Bounds from concavity in the mass-imbalanced Hubbard model on the cross-linked ladder at n = 1

Spin-½ electrons move on an infinite one-dimensional lattice with sites A and B in each cell. Each cell's bonds, with the far end's cell offset in brackets, are of three types:
  α (legs): A–A(1), B–B(1), with t↑ = 1, t↓ = 0.6
  β (rungs): A–B, with t↑ = 0.7, t↓ = 0.42
  γ (diagonals): A–B(1), B–A(1), with t↑ = 0.25, t↓ = 0.15
Each site has five bonds.

  H = Σ_bonds [−t↑ T↑_ij − t↓ T↓_ij] + Σ_sites U d_i,

with T↑_ij = c†_i↑ c_j↑ + h.c., T↓_ij = c†_i↓ c_j↓ + h.c., n_i = n_i↑ + n_i↓ and d_i = n_i↑ n_i↓. Here U = 8. There is n = 1 electron per site, with any magnetization, and e is the ground-state energy per site. What do energy bounds at other values of U prove about w = ⟨∂H/∂U⟩ per site, in any ground state at U = 8?

Bounds on e and w are rounded outwards (lower ones down, upper ones up), and a tiny safety margin can shift even round values. Gaps come from the printed numbers.

Here w = ⟨d_i⟩, averaged over equivalent terms. The ground state at U = 8 is a trial state at any other U, so e(U) ≤ e(8) + (U − 8)w. A lower bound at a larger U therefore limits w from below, and one at a smaller U from above.

Lower bounds come from Anderson's argument. In a symmetry-averaged state equivalent terms have equal means, so one cell of H − μ Σ n_i has the same mean as any cluster operator h with the same total coefficient for each type of term. That mean is at least the lowest level of h over all particle numbers. All sites are equivalent. The coefficients are optimized on the sites A0 B0 A1 B1, and then on A0 B0 A1 B1 A2 B2 A3 B3, there with T_ij and S_i·S_j allowed on further pairs (T_ij = Σ_σ (c†_iσ c_jσ + h.c.) and S_i the spin at i), in 16 s a point. Sites are named by position, so B1 is site B of cell 1. Upper bounds are from matrix-product states of bond dimension up to 56. The gap between the two is given relative to the energy that the upper bound gains over uncorrelated sites, filled at random so as to minimize just the on-site terms. These have energy 0.

At U = 8, with sites numbered from 1 as listed, the coefficients on four sites, at μ = 4.05, round to
  h = −1.2(T↓_13 + T↓_24)/2 − 0.42(T↓_12 + T↓_34)/2 − 0.3(T↓_14 + T↓_23)/2 − 2(T↑_13 + T↑_24)/2 − 0.7(T↑_12 + T↑_34)/2 − 0.5(T↑_14 + T↑_23)/2 + 16(d_1 + d_2 + d_3 + d_4)/4 − 8.1(n_1 + n_2 + n_3 + n_4)/4.
With 0, 1, 2, … electrons the lowest levels are about 0.00, −3.63, −6.16, −7.94, −9.253, −7.77, −6.15, −3.28, −0.20. The proved minimum gives e ≥ [−9.2533 + 4.05 × 2]/2 ≥ −0.5767.

At U = 16, the coefficients on four sites, at μ = 8, round to
  h = −1.2(T↓_13 + T↓_24)/2 − 0.42(T↓_12 + T↓_34)/2 − 0.3(T↓_14 + T↓_23)/2 − 2(T↑_13 + T↑_24)/2 − 0.7(T↑_12 + T↑_34)/2 − 0.5(T↑_14 + T↑_23)/2 + 32(d_1 + d_2 + d_3 + d_4)/4 − 16(n_1 + n_2 + n_3 + n_4)/4.
The levels are about 0.00, −5.60, −10.00, −13.57, −16.642, −13.60, −10.00, −5.10, 0.00. The proved minimum gives e ≥ [−16.6419 + 8 × 2]/2 ≥ −0.3210.

The table's other lower bounds, including all those on 8 sites, come from separate certificates that are not shown. Unless stated otherwise, what follows uses the better lower bound in each row.
U | lower bound, 4 sites | lower bound, 8 sites | upper bound | gap
0 | −1.6001 | −1.1495 | – | –
2 | −1.1800 | −0.7406 | – | –
4 | −0.8967 | −0.4906 | −0.4340 | 13%
6 | −0.7071 | −0.3512 | – | –
8 | −0.5767 | −0.2689 | −0.2446 | 9.9%
12 | −0.4147 | −0.1812 | – | –
16 | −0.3210 | −0.1363 | −0.1274 | 7.0%
24 | −0.2193 | −0.0910 | – | –
32 | −0.1660 | −0.0683 | – | –

The chords from U = 8 are:
  to 0: w ≤ (−0.2446 + 1.1495)/8 ≤ 0.114
  to 2: w ≤ (−0.2446 + 0.7406)/6 ≤ 0.083
  to 4: w ≤ (−0.2446 + 0.4906)/4 ≤ 0.062
  to 6: w ≤ (−0.2446 + 0.3512)/2 ≤ 0.054
  to 12: w ≥ (−0.1812 + 0.2446)/4 ≥ 0.015
  to 16: w ≥ (−0.1363 + 0.2446)/8 ≥ 0.013
  to 24: w ≥ (−0.0910 + 0.2446)/16 ≥ 0.009
  to 32: w ≥ (−0.0683 + 0.2446)/24 ≥ 0.007
So 0.015 ≤ w ≤ 0.054, from U = 12 and 6. The trial state has 0.027 (uncertified). With four sites the range is 0.003 to 0.156.

At U = 4 the best chords go to 6 and 2: w ≥ (−0.3512 + 0.4340)/2 ≥ 0.041 and w ≤ (−0.4340 + 0.7406)/2 ≤ 0.154, against 0.080 in the trial state.
At U = 16 the best chords go to 24 and 12: w ≥ (−0.0910 + 0.1274)/8 ≥ 0.004 and w ≤ (−0.1274 + 0.1812)/4 ≤ 0.014, against 0.008 in the trial state.
Thus w falls by at least 0.027 from U = 4 to 16. Concavity also fills in the table: e(10) is at least the average of −0.2689 and −0.1812, so at least −0.2251, and at most −0.2446 + 2 × (0.054) ≤ −0.1366.